Weighted clusters for a compass-type model on a 1/4-depleted body-centred cubic lattice, K = (−1, −0.5)

Spins 1/2 with Pauli matrices σ = (X, Y, Z) sit on an infinite body-centred cubic lattice with 1/4 of its sites removed. Its 3D cell has three sites (A1, A2, B), and A2(1,0,0) is A2 shifted by (1,0,0) cells. Each cell's eight bonds form two symmetry classes:
class 1, K₁ = −1: x-bonds A1–A2, A1–A2(1,0,0), A1–A2(0,−1,0), A1–A2(1,−1,0) (making sheets)
class 2, K₂ = −0.5: y-bonds A1–B(0,0,1), A1–B(1,0,1); z-bonds A2–B, A2–B(1,0,0) (making one-dimensional strands)
H = Σ K σᵞᵢσᵞⱼ counts each bond once. Here γ is the bond's own axis. Bound the ground-state energy per site, e.

Bounds are rounded outwards (lower ones down, upper ones up). Gaps and percentages come from the printed numbers.

Let k₁, k₂ be the means of ⟨σᵞσᵞ⟩ over each class. Then e = −(4/3)k₁ − (2/3)k₂. A symmetry that permutes the bonds' axes permutes X, Y and Z with them, by a rotation that includes time reversal if the permutation is odd. A site's half of its bonds splits by axis into anticommuting sums, with norms (2, 0.5) at A1 and (0.5, 0.5) at B. Their squares add, so e ≥ −(2/3)√(2² + 0.5²) − (1/3)√(0.5² + 0.5²) ≥ −1.6101.

Any state bounds e from above. These repeat a unit along the given cell vectors, perhaps with commuting or disjoint gates on top, so that interval arithmetic can evaluate them on the infinite lattice.
optimized unit | repeated by | e ≤
three unentangled spins | (1,0,0) (0,1,0) (0,0,1) | −1.375 + 10⁻⁶
three spins with 8 commuting gates exp(−iθSᶻSᶻ), one a bond, in local axes | (1,0,0) (0,1,0) (0,0,1) | −1.3945
one 15-site cluster | (2,1,−1) (1,0,1) (1,−1,−1) | −1.3884
one 16-site and two 1-site clusters joined by four 4-site gates | (2,−1,−1) (1,1,1) (0,1,−1) | −1.3920

For Anderson's cluster bound, spread one cell's total couplings, −4 for k₁ and −2 for k₂, over the matching terms in a cluster, to make an operator W. Averaged over its symmetry copies, ⟨W⟩ = 3e in the ground state, so e ≥ λ/3 for its lowest eigenvalue λ. The weights can be tuned, and other terms added with weights that cancel over equivalent places, since neither changes that average. These are five of 38 clusters tried with tuned weights, each the best trade-off of bound and simplicity in its size range, except IV, picked as a weaker contrast:
I, a class-1 bond with four of its ten neighbours: A1, A2, A1(−1,0,0), A2(1,0,0), B(1,0,0), B(0,0,1)
II, a class-1 bond with six of its ten neighbours: A1, A2, A1(−1,0,0), A2(1,0,0), B(1,0,0), B(0,0,1), A1(0,1,0), A2(0,−1,0)
III, A1 with its six neighbours and four further sites: A1, B(0,0,1), B(1,0,1), A1(1,0,0), A1(−1,0,0), A2, A2(1,0,0), A2(0,−1,0), A2(1,−1,0), B(1,0,0), B(1,−1,0)
IV, B with its four neighbours and six further sites: B, A2, A1(0,0,−1), A2(−1,0,0), A1(−1,0,−1), B(1,0,0), B(−1,0,0), A1(−1,0,0), A2(0,0,−1), A1(−1,1,0), A2(0,−1,−1)
V, A1 with its six neighbours and seven further sites: A1, B(0,0,1), B(1,0,1), A2(0,0,1), A1(1,0,0), A1(−1,0,0), A2, A2(1,0,0), A2(0,−1,0), A2(1,−1,0), B(1,0,0), B(1,−1,0), B(−1,0,1), B(2,0,1)

The table has certified lower bounds on e, with the number of free weights in brackets. The gap is from a row's best bound to the best trial state's energy, relative to that energy's magnitude, 1.3945.
cluster | sites | bonds by class | equal weights | tuned weights | added pair terms | added four-site terms | gap | seconds
I | 6 | 3+4 | −1.4356 | −1.4239 (2) | −1.4239 (6) | −1.4239 (12) | 2.1% | 0.2
II | 8 | 7+4 | −1.4534 | −1.4196 (4) | −1.4196 (15) | not run | 1.8% | 0.3
III | 11 | 8+8 | −1.4180 | −1.4176 (3) | −1.4146 (23) | not run | 1.4% | 2
IV | 11 | 8+8 | −1.4613 | −1.4611 (1) | −1.4611 (4) | not run | 4.8% | 0.6
V | 14 | 8+12 | −1.4862 | −1.4164 (5) | −1.4044 (46) | not run | 0.71% | 59
On V, tuned weights close 76% of the gap from −1.4862 and added pair terms 13%. The 8 sites of II beat the 11 of IV by 0.0415.

Number the sites of II from 1 to 8. Each row's terms share its weight evenly.
for | terms | equal weight | mean in a ground state of that W | tuned weight
k₁ | 1–2 | −4/7 | 0.912 | −1.96
k₁ | 1–4, 2–3 | −8/7 | 0.874 | −1.97
k₁ | 1–8, 2–7 | −8/7 | 0.953 | −0.85
k₁ | 3–8, 4–7 | −8/7 | 0.910 | 0.78
k₂ | 1–6, 2–5 | −1 | 0.298 | −1.72
k₂ | 3–6, 4–5 | −1 | 0.413 | −0.28
Equal weights let k₁ be 0.874 on 1–4 but 0.953 on the equivalent 1–8. Tuning gives these two terms the weights −0.99 and −0.43, and both means become 0.930 in a mixture of the tuned W's lowest states. With these rounded weights, interval Cholesky factorization proves W ≥ −4.2588, so e ≥ −1.4196.

The best lower bound is the table's entry for V with added pair terms, whose certificate isn't printed. So −1.4044 ≤ e ≤ −1.3945, which is 0.0195 to 0.0294 below the unentangled state's −1.375. Diagonalizing 12 sites with periods (2,1,0) (1,0,1) (1,−1,−1) gives an uncertified −1.4026.
uncertified mean | optimum of cluster V | best trial state | difference × coefficient in e
k₁ | 0.9467 | 0.9560 | −0.0124
k₂ | 0.2132 | 0.1798 | 0.0223
The last column adds up to 0.0099, which is cluster V's gap.

Retuning cluster III, without added terms, at other values of K₂ gives these bounds, beside its uncertified means:
K₂ | e ≥ | k₁ | k₂
−1.1 | −1.7737 | 0.61 | 0.66
−0.9 | −1.6182 | 0.76 | 0.51
−0.7 | −1.5011 | 0.86 | 0.37
−0.3 | −1.3635 | 0.98 | 0.15
−0.1 | −1.3367 | 1.00 | 0.05
0.3 | −1.3635 | 0.98 | −0.15
Used as a trial state at another K₂, the original ground state has energy e + ((4/3)k₂)(K₂ + 0.5), which can't be below that row's bound. Since e ≤ −1.3945, K₂ = −0.3 gives k₂ ≥ (−1.3635 + 1.3945)/(4/15) ≥ 0.116 and K₂ = −0.7 gives k₂ ≤ (−1.5011 + 1.3945)/(−4/15) ≤ 0.400.